Necessary and sufficient conditions for the well e^(−r) + r²e^(−2r) to bind

In the continuum in three dimensions, H = −∇² − g v(r) (ħ = 1, mass ½), with v(r) = e^(−r) + r²e^(−2r). For angular momenta ℓ = 0, 1, 2, 5, 6, 7 and 8, bound the coupling at which the first bound state appears.

Bounds and their coefficients are rounded outwards (lower bounds down, sufficient couplings up). The table of lower bounds and the errors come from the printed numbers.

With t = ln r and λ = ℓ + ½, a sector binds exactly when some w(t), which stands for √r times the radial function, has ∫(w′² + λ²w²) dt < g∫q w² dt, where q = r²v. Hölder's inequality and the sharp Sobolev inequality on the line then require g^p I(p) ≥ C(2λ)^(2p−1), with I(p) = ∫q^p dt and C = p^p Γ(p)²/((p − 1)^(p−1) Γ(2p)) (Glaser–Martin–Grosse–Thirring). p = 1 is Bargmann's condition.

I(1) = ∫ [r e^(−r) + r³e^(−2r)] dr = 1 + 3/8 = 11/8 = 1.375, so g ≥ 16λ/11
I(5/4) = ∫ r^(3/2) (e^(−r) + r²e^(−2r))^(5/4) dr ≈ 1.15826, so g ≥ 2.2925λ^(6/5)
I(3/2) = ∫ r²(e^(−r) + r²e^(−2r))^(3/2) dr ≈ 1.00036, so g ≥ 2.5531λ^(4/3)
I(2) = ∫ [r³e^(−2r) + 2r⁵e^(−3r) + r⁷e^(−4r)] dr = 3/8 + 80/243 + 315/4096 = 777473/995328 ≈ 0.781122, so g ≥ 2.6130λ^(3/2)
I(3) = ∫ [r⁵e^(−3r) + 3r⁷e^(−4r) + 3r⁹e^(−5r) + r¹¹e^(−6r)] dr = 40/243 + 945/4096 + 217728/1953125 + 1925/104976 ≈ 0.525136, so g ≥ 2.3934λ^(5/3)
I(4) = ∫ [r⁷e^(−4r) + 4r⁹e^(−5r) + 6r¹¹e^(−6r) + 4r¹³e^(−7r) + r¹⁵e^(−8r)] dr ≈ 0.376936, so g ≥ 2.1898λ^(7/4)
I(6) = ∫ [r¹¹e^(−6r) + 6r¹³e^(−7r) + 15r¹⁵e^(−8r) + 20r¹⁷e^(−9r) + 15r¹⁹e^(−10r) + 6r²¹e^(−11r) + r²³e^(−12r)] dr ≈ 0.212846, so g ≥ 1.9308λ^(11/6)
p → ∞ is Hardy's bound. q peaks at r ≈ 2.00, where dq/dr = −r(r − 2)e^(−r) − 2r³(r − 2)e^(−2r) vanishes, and q ≤ 0.8344 gives g ≥ 1.1984λ².

The resulting lower bounds on g are:
ℓ | p = 1 | 5/4 | 3/2 | 2 | 3 | 4 | 6 | ∞
0 | 0.727 | 0.997 | 1.0131 | 0.923 | 0.753 | 0.651 | 0.541 | 0.299
1 | 2.18 | 3.72 | 4.38 | 4.800 | 4.70 | 4.45 | 4.06 | 2.69
2 | 3.63 | 6.88 | 8.66 | 10.32 | 11.021 | 10.88 | 10.35 | 7.49
5 | 8.00 | 17.7 | 24.7 | 33.7 | 41.0 | 43.25 | 43.961 | 36.2
6 | 9.45 | 21.6 | 30.9 | 43.3 | 54.1 | 57.9 | 59.714 | 50.6
7 | 10.9 | 25.7 | 37.4 | 53.6 | 68.7 | 74.4 | 77.62 | 67.4
8 | 12.3 | 29.8 | 44.2 | 64.7 | 84.7 | 92.6 | 97.64 | 86.5

As v never rises, the s wave also needs √g ∫√v dr ≥ π/2 (Calogero–Cohn), and ∫√v dr ≈ 2.27101 gives g ≥ 0.47. Martin's s-wave condition is g² ∫v dr ∫r²v dr ≥ 1. Here ∫v dr = 1 + 1/4 = 5/4 = 1.25 and ∫r²v dr = 2 + 3/4 = 11/4 = 2.75, so g ≥ 0.53.

Any trial w gives a sufficient coupling, the left side's integral over the right's. Calogero's has a kink at r = R, and the Sobolev optimizers are smooth.
ℓ = 0: √min(r/R, R/r) with R = 1.8 gives 1/0.85540, or 1.17. √sech(ln(r/1.7)) gives (3π/8)/1.14841, or 1.0259.
ℓ = 1: min(r/R, R/r)^(3/2) with R = 1.9 gives 3/0.45994, or 6.53. sech(3 ln(r/1.9)/2) gives 4/0.821927, or 4.867.
ℓ = 2: min(r/R, R/r)^(5/2) with R = 2 gives 5/0.30585, or 16.4. sech²(5 ln(r/1.9)/4) gives 8/0.723716, or 11.0541.
ℓ = 5: min(r/R, R/r)^(11/2) with R = 2 gives 11/0.14853, or 74.1. sech⁵(11 ln(r/1.9)/10) gives (512/21)/0.553527, or 44.047.
ℓ = 6: min(r/R, R/r)^(13/2) with R = 2 gives 13/0.12641, or 102.9. sech⁵(13 ln(r/1.9)/10) gives (6656/231)/0.481323, or 59.864.
ℓ = 7: min(r/R, R/r)^(15/2) with R = 2 gives 15/0.10996, or 136.5. sech⁸(15 ln(r/1.9)/16) gives (98304/2431)/0.516897, or 78.24.
ℓ = 8: min(r/R, R/r)^(17/2) with R = 2 gives 17/0.097271, or 174.8. sech⁸(17 ln(r/2)/16) gives (32768/715)/0.464494, or 98.67.

A validated node count gives the true thresholds, and relative errors are measured from the middle of its interval. The table has them for the better upper bound and for the best finite p above. Its last columns share out the latter's loss, unless that is negligible, between the two inequalities, in the true state (uncertified).
ℓ | between | upper bound's error | p | its error | Hölder's share | Sobolev's
0 | 1.02249 and 1.02250 | 0.33% | 3/2 | 0.92% | 77% | 23%
1 | 4.8431 and 4.8432 | 0.49% | 2 | 0.89% | 67% | 33%
2 | 11.04544 and 11.04546 | 0.078% | 3 | 0.22% | 75% | 25%
5 | 44.0063 and 44.0064 | 0.092% | 6 | 0.10% | 64% | 36%
6 | 59.7839 and 59.7840 | 0.13% | 6 | 0.12% | 63% | 37%
7 | 77.957 and 77.958 | 0.36% | 6 | 0.43% | 56% | 44%
8 | 98.528 and 98.529 | 0.14% | 6 | 0.90% | 54% | 46%